Ising chain, with J₁, J₂, J₄, K and h

An infinite chain has spins σ = ±1. The energy is the sum over i of w = J₁σᵢ₋₁σᵢ + J₂σᵢ₋₂σᵢ + J₄σᵢ₋₄σᵢ + Kσᵢ₋₃σᵢ₋₁σᵢ − hσᵢ. Bound the least energy per site, E₀, over all sequences, for (J₁, J₂, J₄, K, h) = (6, 2, 5, 4, 7) and (−2, 1, 1, 2, 5).

A sequence is a walk v → v′ on 16 states, the last four symbols, and w(x) is the cost of appending x. For any function u, u(v′) − u(v) telescopes, so E₀ ≥ min [w + u(v′) − u(v)] over all steps. Any cycle's mean cost is an upper bound, and the best u reaches the minimum mean cycle.

For (6, 2, 5, 4, 7), no step is cheaper than appending + to −+−−, so E₀ ≥ −6 − 2 − 5 − 4 − 7 = −24. Howard's policy iteration chooses one step p from each state, at first the cheapest. It keeps the best cycle, reroutes the states that miss it, and solves u(v) = w − (cycle mean) + u(v′) along p. The next round takes the steps of least w + u(v′). The table gives each round's p, after rerouting, and its u.

v | w(+) | w(−) | p₁ | u₁ | p₂ | u₂
++++ | 10 | −10 | − | −32/5 | − | −4
+++− | −10 | 10 | + | −16/5 | + | −2
++−+ | 6 | −6 | − | 0 | − | 0
++−− | −14 | 14 | + | −16/5 | + | −2
+−++ | 2 | −2 | − | −42/5 | − | −6
+−+− | −2 | 2 | + | −4/5 | − | −2
+−−+ | −2 | 2 | + | 4 | − | 4
+−−− | −6 | 6 | + | −26/5 | + | 2
−+++ | 0 | 0 | + | 2/5 | + | 4
−++− | −20 | 20 | + | −66/5 | + | −12
−+−+ | −4 | 4 | + | −28/5 | + | −2
−+−− | −24 | 24 | + | −66/5 | + | −12
−−++ | −8 | 8 | + | −4/5 | + | 4
−−+− | −12 | 12 | + | −54/5 | + | −6
−−−+ | −12 | 12 | + | −6 | + | 0
−−−− | −16 | 16 | + | −76/5 | + | −8

Gaps are relative to the full range of the energy per site, from the minimum to the maximum mean cycle, 24.
Round 1: repeating (−++−+) gives E₀ ≤ −34/5. The worst step, +−−+ → −−+−, gives E₀ ≥ 2 − 54/5 − 4 = −64/5, a gap of 25%.
Round 2: repeating (−−+−++−+) gives E₀ ≤ −8. Take u = u₂. Then no excess Δ = w + u(v′) − u(v) + 8 is negative:

v | u | Δ(+) | Δ(−)
++++ | −4 | 18 | 0
+++− | −2 | 0 | 18
++−+ | 0 | 8 | 0
++−− | −2 | 0 | 26
+−++ | −6 | 20 | 0
+−+− | −2 | 6 | 0
+−−+ | 4 | 6 | 0
+−−− | 2 | 0 | 4
−+++ | 4 | 0 | 2
−++− | −12 | 0 | 38
−+−+ | −2 | 0 | 12
−+−− | −12 | 0 | 46
−−++ | 4 | 0 | 0
−−+− | −6 | 0 | 14
−−−+ | 0 | 0 | 14
−−−− | −8 | 0 | 24

Δ vanishes along −−+− → −+−+ → +−++ → −++− → ++−+ → +−+− → −+−− → +−−+ → −−+−, which repeats (++−+−−+−), so E₀ = (−J₁ − 2J₄)/2 = −8. No other cycle ties. A cheapest fault, …(++−+−−+−) ++−+−++−+−−+− (++−+−−+−)…, pays 6 on +−+− → −+−+. Now vary K alone. As E₀ is concave, certificates at the crossings and limits (not shown) prove the whole table.

a ground state | E₀ | range
(++−−−+−) | (7K − 6)/7 | K ≤ −73/7
(++−−+−) | (2K − 13)/3 | −73/7 ≤ K ≤ −7
(++−+−) | (K − 38)/5 | −7 ≤ K ≤ −2
(++−+−−+−) | −8 | −2 ≤ K ≤ 5
(++++−+−−) | (−17 − 3K)/4 | 5 ≤ K ≤ 39/7
(+++−+−−) | (−20 − 7K)/7 | K ≥ 39/7

For (−2, 1, 1, 2, 5), no step is cheaper than appending + to −−−+, so E₀ ≥ −2 − 1 − 1 − 2 − 5 = −11.

v | w(+) | w(−) | p₁ | u₁ | p₂ | u₂
++++ | −3 | 3 | + | 0 | − | 0
+++− | −3 | 3 | + | −8 | − | −20/3
++−+ | −5 | 5 | + | −8 | + | −6
++−− | −5 | 5 | + | −16 | + | −40/3
+−++ | −7 | 7 | + | −6 | + | −14/3
+−+− | 1 | −1 | − | −16 | − | −38/3
+−−+ | −9 | 9 | + | −14 | + | −12
+−−− | −1 | 1 | + | −14 | + | −34/3
−+++ | −5 | 5 | + | −2 | + | −4/3
−++− | −5 | 5 | + | −10 | + | −22/3
−+−+ | −7 | 7 | + | −10 | + | −8
−+−− | −7 | 7 | + | −18 | + | −46/3
−−++ | −9 | 9 | + | −8 | + | −20/3
−−+− | −1 | 1 | + | −8 | − | −32/3
−−−+ | −11 | 11 | + | −16 | + | −14
−−−− | −3 | 3 | + | −16 | + | −40/3

Gaps are relative to the full range, 49/6.
Round 1: repeating (+) gives E₀ ≤ −3. The worst step, −−+− → −+−−, gives E₀ ≥ 1 − 18 + 8 = −9, a gap of 73%.
Round 2: repeating (−−++++) gives E₀ ≤ −11/3. Take u = u₂. Then no excess Δ = w + u(v′) − u(v) + 11/3 is negative:

v | u | Δ(+) | Δ(−)
++++ | 0 | 2/3 | 0
+++− | −20/3 | 4/3 | 0
++−+ | −6 | 0 | 2
++−− | −40/3 | 0 | 32/3
+−++ | −14/3 | 0 | 8
+−+− | −38/3 | 28/3 | 0
+−−+ | −12 | 0 | 14
+−−− | −34/3 | 0 | 8/3
−+++ | −4/3 | 0 | 10/3
−++− | −22/3 | 0 | 8/3
−+−+ | −8 | 0 | 6
−+−− | −46/3 | 0 | 44/3
−−++ | −20/3 | 0 | 12
−−+− | −32/3 | 16/3 | 0
−−−+ | −14 | 0 | 18
−−−− | −40/3 | 0 | 20/3

Δ vanishes along ++−− → +−−+ → −−++ → −+++ → ++++ → +++− → ++−−, which repeats (++++−−), so E₀ = (J₁ − J₂ − J₄ − K − h)/3 = −11/3. No other cycle ties. A cheapest fault, …(++++−−) +++++−− (++++−−)…, pays 2/3 on ++++ → ++++. Now vary K alone.

a ground state | E₀ | range
(+) | K − 5 | K ≤ 3/2
(++++−−) | (−9 − K)/3 | 3/2 ≤ K ≤ 3
(++++−+−−) | (−7 − 3K)/4 | 3 ≤ K ≤ 29/7
(+++−+−−) | (−5 − 7K)/7 | K ≥ 29/7